Weighted clusters for a Kitaev–Heisenberg–Γ-type model on the hyperhoneycomb lattice, K = (1, 1), J = −0.2, Γ = −0.3

Spins 1/2 with Pauli matrices σ = (X, Y, Z) sit on the infinite hyperhoneycomb lattice (the three-coordinated net (10,3)-b). Its 3D cell has four sites (A1 to A4), and A4(1,0,−1) is A4 shifted by (1,0,−1) cells. Each cell's six bonds form two symmetry classes:
class 1, K₁ = 1: x-bonds A1–A4, A2–A3 (making dimers)
class 2, K₂ = 1: y-bonds A1–A2, A3–A4(1,0,−1); z-bonds A1–A2(0,1,0), A3–A4(0,0,−1) (making chains)
H = Σ K σᵞᵢσᵞⱼ + J Σ σᵢ·σⱼ + Γ Σ (σᵅᵢσᵝⱼ + σᵝᵢσᵅⱼ) counts each bond once, with J = −0.2 and Γ = −0.3. Here γ is the bond's own axis, and α and β are the other two. Bound the ground-state energy per site, e.

Bounds are rounded outwards (lower ones down, upper ones up). Gaps and percentages come from the printed numbers.

Let k₁, k₂ be the means of ⟨σᵞσᵞ⟩ over each class, c₁, c₂ those of ⟨σ·σ⟩ over each class and g₁, g₂ those of ⟨σᵅσᵝ + σᵝσᵅ⟩ over each class. Then e = 0.5 k₁ + k₂ − 0.1 c₁ − 0.2 c₂ − 0.15 g₁ − 0.3 g₂. A symmetry that permutes the bonds' axes permutes X, Y and Z with them, by a rotation that includes time reversal if the permutation is odd. One bond is diagonal in Bell states, with levels −0.4, −1.2, 1.4, 0.2. Term by term, e ≥ −(3/2) × 1.2 = −1.8000.

Any state bounds e from above. These repeat a unit along the given cell vectors, perhaps with commuting or disjoint gates on top, so that interval arithmetic can evaluate them on the infinite lattice.
optimized unit | repeated by | e ≤
16 unentangled spins | (1,1,1) (1,1,−1) (1,−1,0) | −0.6980
twelve spins with 18 commuting gates exp(−iθSᶻSᶻ), one a bond, in local axes | (1,2,0) (1,1,−1) (1,−1,0) | −0.8449
one 16-site cluster | (2,1,−1) (1,−1,0) (0,1,1) | −0.8225
one 16-site cluster joined by four 4-site gates | (1,1,1) (1,1,−1) (1,−1,0) | −0.8824

For Anderson's cluster bound, spread one cell's total couplings, 2 for k₁, 4 for k₂, −0.4 for c₁, −0.8 for c₂, −0.6 for g₁ and −1.2 for g₂, over the matching terms in a cluster, to make an operator W. Averaged over its symmetry copies, ⟨W⟩ = 4e in the ground state, so e ≥ λ/4 for its lowest eigenvalue λ. The weights can be tuned, and other terms added with weights that cancel over equivalent places, since neither changes that average. These are four of 26 clusters tried with tuned weights, each the best trade-off of bound and simplicity in its size range, except II, picked as a weaker contrast:
I, a class-2 bond with its four neighbours: A1, A2, A3, A4, A1(0,−1,0), A2(0,1,0)
II, a class-1 bond with its four neighbours: A1, A4, A2, A2(0,1,0), A3(0,0,1), A3(−1,0,1)
III, A1 with its three neighbours and four further sites: A1, A4, A2, A2(0,1,0), A3, A3(0,1,0), A1(0,1,0), A1(0,−1,0)
IV, A1 with its three neighbours and six further sites: A1, A4, A2, A2(0,1,0), A3, A3(0,1,0), A3(0,0,1), A3(−1,0,1), A1(0,1,0), A1(0,−1,0)

The table has certified lower bounds on e, with the number of free weights in brackets. The gap is from a row's best bound to the best trial state's energy, relative to that energy's magnitude, 0.8824.
cluster | sites | bonds by class | equal weights | tuned weights | added pair terms | added four-site terms | gap | seconds
I | 6 | 2+3 | −1.0804 | −1.0338 (3) | −1.0117 (28) | not run | 15% | 0.3
II | 6 | 1+4 | −1.0484 | none free | −1.0187 (3) | none free | 15% | 0.1
III | 8 | 3+4 | −1.0524 | −1.0081 (6) | −0.9796 (68) | not run | 11% | 8
IV | 10 | 3+6 | −1.0365 | −0.9840 (9) | not run | not run | 12% | 5
On III, tuned weights close 26% of the gap from −1.0524 and added pair terms 17%.

Number the sites of IV from 1 to 10. Each row's terms share its weight evenly.
for | terms | equal weight | mean in a ground state of that W | tuned weight
k₁ | 1–2 | 2/3 | −0.440 | 1.2
k₁ | 3–5, 4–6 | 4/3 | −0.595 | 0.8
k₂ | 1–3, 1–4 | 4/3 | −0.440 | 2.4
k₂ | 2–7, 2–8 | 4/3 | −0.595 | 0.8
k₂ | 3–10, 4–9 | 4/3 | −0.595 | 0.8
c₁ | 1–2 | −2/15 | 0.358 | −0.23
c₁ | 3–5, 4–6 | −4/15 | 0.494 | −0.17
c₂ | 1–3, 1–4 | −4/15 | 0.358 | −0.47
c₂ | 2–7, 2–8 | −4/15 | 0.494 | −0.16
c₂ | 3–10, 4–9 | −4/15 | 0.494 | −0.17
g₁ | 1–2 | −0.2 | 0.066 | −0.39
g₁ | 3–5, 4–6 | −0.4 | 0.256 | −0.21
g₂ | 1–3, 1–4 | −0.4 | 0.066 | −0.79
g₂ | 2–7, 2–8 | −0.4 | 0.256 | −0.2
g₂ | 3–10, 4–9 | −0.4 | 0.256 | −0.21
Equal weights let k₂ be −0.595 on 2–7 but −0.440 on the equivalent 1–3. Tuning gives these two terms the weights 0.40 and 1.2, and both means become −0.524 in a mixture of the tuned W's lowest states. With these rounded weights, interval Cholesky factorization proves W ≥ −3.9369, so e ≥ −0.9843. The table's −0.9840 comes from a separate certificate, with the weights tuned to seven decimals.

The best lower bound is the table's entry for III with added pair terms, whose certificate isn't printed. So −0.9796 ≤ e ≤ −0.8824, which is 0.1844 to 0.2816 below the unentangled state's −0.6980. Diagonalizing 16 sites with periods (1,1,1) (1,1,−1) (1,−1,0) gives an uncertified −0.9019.
uncertified mean | optimum of cluster III | best trial state | difference × coefficient in e
k₁ | −0.6130 | −0.6315 | −0.0093
k₂ | −0.5145 | −0.3977 | 0.1168
c₁ | 0.3258 | −0.0559 | 0.0382
c₂ | 0.4663 | 0.6777 | −0.0423
g₁ | 0.0567 | 0.0705 | −0.0021
g₂ | 0.0806 | 0.0947 | −0.0042
The last column adds up to 0.0971, which differs from cluster III's gap of 0.0972 owing to rounding.

Retuning cluster III, without added terms, at other values of Γ gives these bounds, beside some of its uncertified means:
Γ | e ≥ | g₁ | g₂
−0.9 | −1.3946 | 0.78 | 0.59
−0.7 | −1.2140 | 0.68 | 0.48
−0.5 | −1.0773 | 0.19 | 0.41
−0.1 | −0.9787 | 0.04 | 0.06
0.1 | −0.9791 | −0.05 | −0.06
0.5 | −1.1306 | −0.37 | −0.46
Used as a trial state at another Γ, the original ground state has energy e + (0.5 g₁ + g₂)(Γ + 0.3), which can't be below that row's bound. Since e ≤ −0.8824, Γ = 0.1 gives 0.5 g₁ + g₂ ≥ (−0.9791 + 0.8824)/0.4 ≥ −0.242 and Γ = −0.7 gives 0.5 g₁ + g₂ ≤ (−1.2140 + 0.8824)/(−0.4) ≤ 0.829.